Bounds on the magnetization curve of the spin-3/2 Heisenberg antiferromagnet on the lonsdaleite lattice, J = (1/4, 1)

Spins 3/2 sit on the infinite lonsdaleite lattice (hexagonal diamond). Its 3D cell has four sites (A1 to A4), and A2(−1,0,0) is A2 shifted by (−1,0,0) cells. Each cell's eight bonds form two symmetry classes:
class 1, J₁ = 1/4: A1–A2, A1–A2(−1,0,0), A1–A2(0,1,0), A3–A4, A3–A4(−1,0,0), A3–A4(0,1,0) (making sheets)
class 2, J₂ = 1: A1–A3, A2–A4(0,0,−1) (making dimers)
H = Σ J Sᵢ·Sⱼ − h Σ Sᶻᵢ counts each bond once, with ħ = 1. Bound the ground-state energy per site e at every h ≥ 0, and the field h* at which all spins become polarized.

Decimal bounds and ranges are rounded outwards (lower ends down, upper ends up). Gaps and the trial energy's size come from the rounded bounds.

Let c₁, c₂ be the mean of ⟨S·S⟩ over each class, and m that of ⟨Sᶻ⟩. Then e = (3/8)c₁ + (1/2)c₂ − hm. A piece with total spin T has Tᶻ ≤ T, so any rising line under its levels, plotted against T, is an operator inequality in Tᶻ. Averaged over the piece's symmetry copies, it holds for these means in any state. S₁, S₂, … are a piece's spins as listed, and a sum of spins shares its letter with its quantum number.

The bond A1–A2 has levels −15/4, −11/4, −3/4, 9/4 at T = 0, 1, 2, 3, so c₁ ≥ max[−15/4, 2m − 15/4, 4m − 19/4, 6m − 27/4].
The bond A1–A3 likewise gives c₂ ≥ max[−15/4, 2m − 15/4, 4m − 19/4, 6m − 27/4].
(a) On the four-arm star {A1, A2, A3, A2(−1,0,0), A2(0,1,0)}, K = S₂+S₃+S₄+S₅ and T = S₁+K give S₁·K = (1/2)T(T+1) − (1/2)K(K+1) − 15/8. Its lowest level for each T is −9/2, −6, −15/2, −9, −21/2, −5, 3/2, 9 at T = 1/2, 3/2, 5/2, 7/2, 9/2, 11/2, 13/2, 15/2, and Tᶻ averages to 5m. So
  3c₁ + c₂ ≥ max[−21/2, (55/2)m − 141/4, (65/2)m − 163/4, (75/2)m − 189/4].

Minimizing e under these, with c₁ ≤ 9/4, c₂ ≤ 9/4 and |m| ≤ 3/2, gives a broken line:
h | optimal c₁, c₂ | optimal m | e ≥
0 to 3/4 | −9/4, −15/4 | 0 | −87/32
3/4 to 3/2 | −31/12, −11/4 | 1/2 | −75/32 − (1/2)h
3/2 to 7/2 | −21/8, −21/8 | 17/32 | −147/64 − (17/32)h
7/2 to 21/4 | −3/4, −3/4 | 1 | −21/32 − h
above 21/4 | 9/4, 9/4 | 3/2 | 63/32 − (3/2)h
As e is concave in h, and its slope is at least −3/2, only the corners need proof, each by a positive combination of the inequalities:
  h = 0: e = (3/8)c₂ + (1/8)(3c₁ + c₂) ≥ −45/32 − 21/16 = −87/32
  h = 3/4: e = (3/8)(c₂ − 2m) + (1/8)(3c₁ + c₂) ≥ −45/32 − 21/16 = −87/32
  h = 3/2: e = (3/8)(c₂ − 4m) + (1/8)(3c₁ + c₂) ≥ −57/32 − 21/16 = −99/32
  h = 7/2: e = (3/8)(c₁ − 4m) + (1/2)(c₂ − 4m) ≥ −57/32 − 19/8 = −133/32
  h = 21/4: e = (3/8)(c₁ − 6m) + (1/2)(c₂ − 6m) ≥ −81/32 − 27/8 = −189/32

Trial states give upper bounds. In the cone state the spins have azimuth 0° at A1, 180° at A2, 180° at A3, 0° at A4 in every cell, and one polar angle θ. So e ≤ −(63/32) sin²θ + (63/32) cos²θ − (3/2)h cos θ, which is least at cos θ = (4/21)h, up to 1.
State 1 has A1 and A4 down and the rest up: c₁ = −9/4, c₂ = −9/4 and m = 0, so e ≤ −63/32.
State 2 has all spins up: c₁ = 9/4, c₂ = 9/4 and m = 3/2, so e ≤ 63/32 − (3/2)h.

The pieces are added one at a time below. Gaps are relative to 1.968, the size of the trial energy at h = 0. The last column is what the inequalities allow once e is at most the trial energy, before that is rounded.
h | e ≥ from bonds | with (a) | e ≤ | gap | m over its saturated value
0 | −3.282 | −2.719 | −1.968 (state 1) | 38% | ≤ 0.42
1 | −3.282 | −2.844 | −2.111 (cone) | 37% | ≤ 0.55
2 | −3.407 | −3.360 | −2.540 (cone) | 42% | ≤ 0.70
3 | −3.907 | −3.891 | −3.254 (cone) | 32% | 0.15 to 0.79
4 | −4.657 | −4.657 | −4.254 (cone) | 20% | 0.31 to 0.89
5 | −5.657 | −5.657 | −5.540 (cone) | 5.9% | 0.61 to 0.98

Above h = 21/4 the lower bound equals the polarized state's energy, so h* ≤ 21/4 = 5.25. The cone is lower than that state up to h = 21/4. So h* = 21/4 exactly.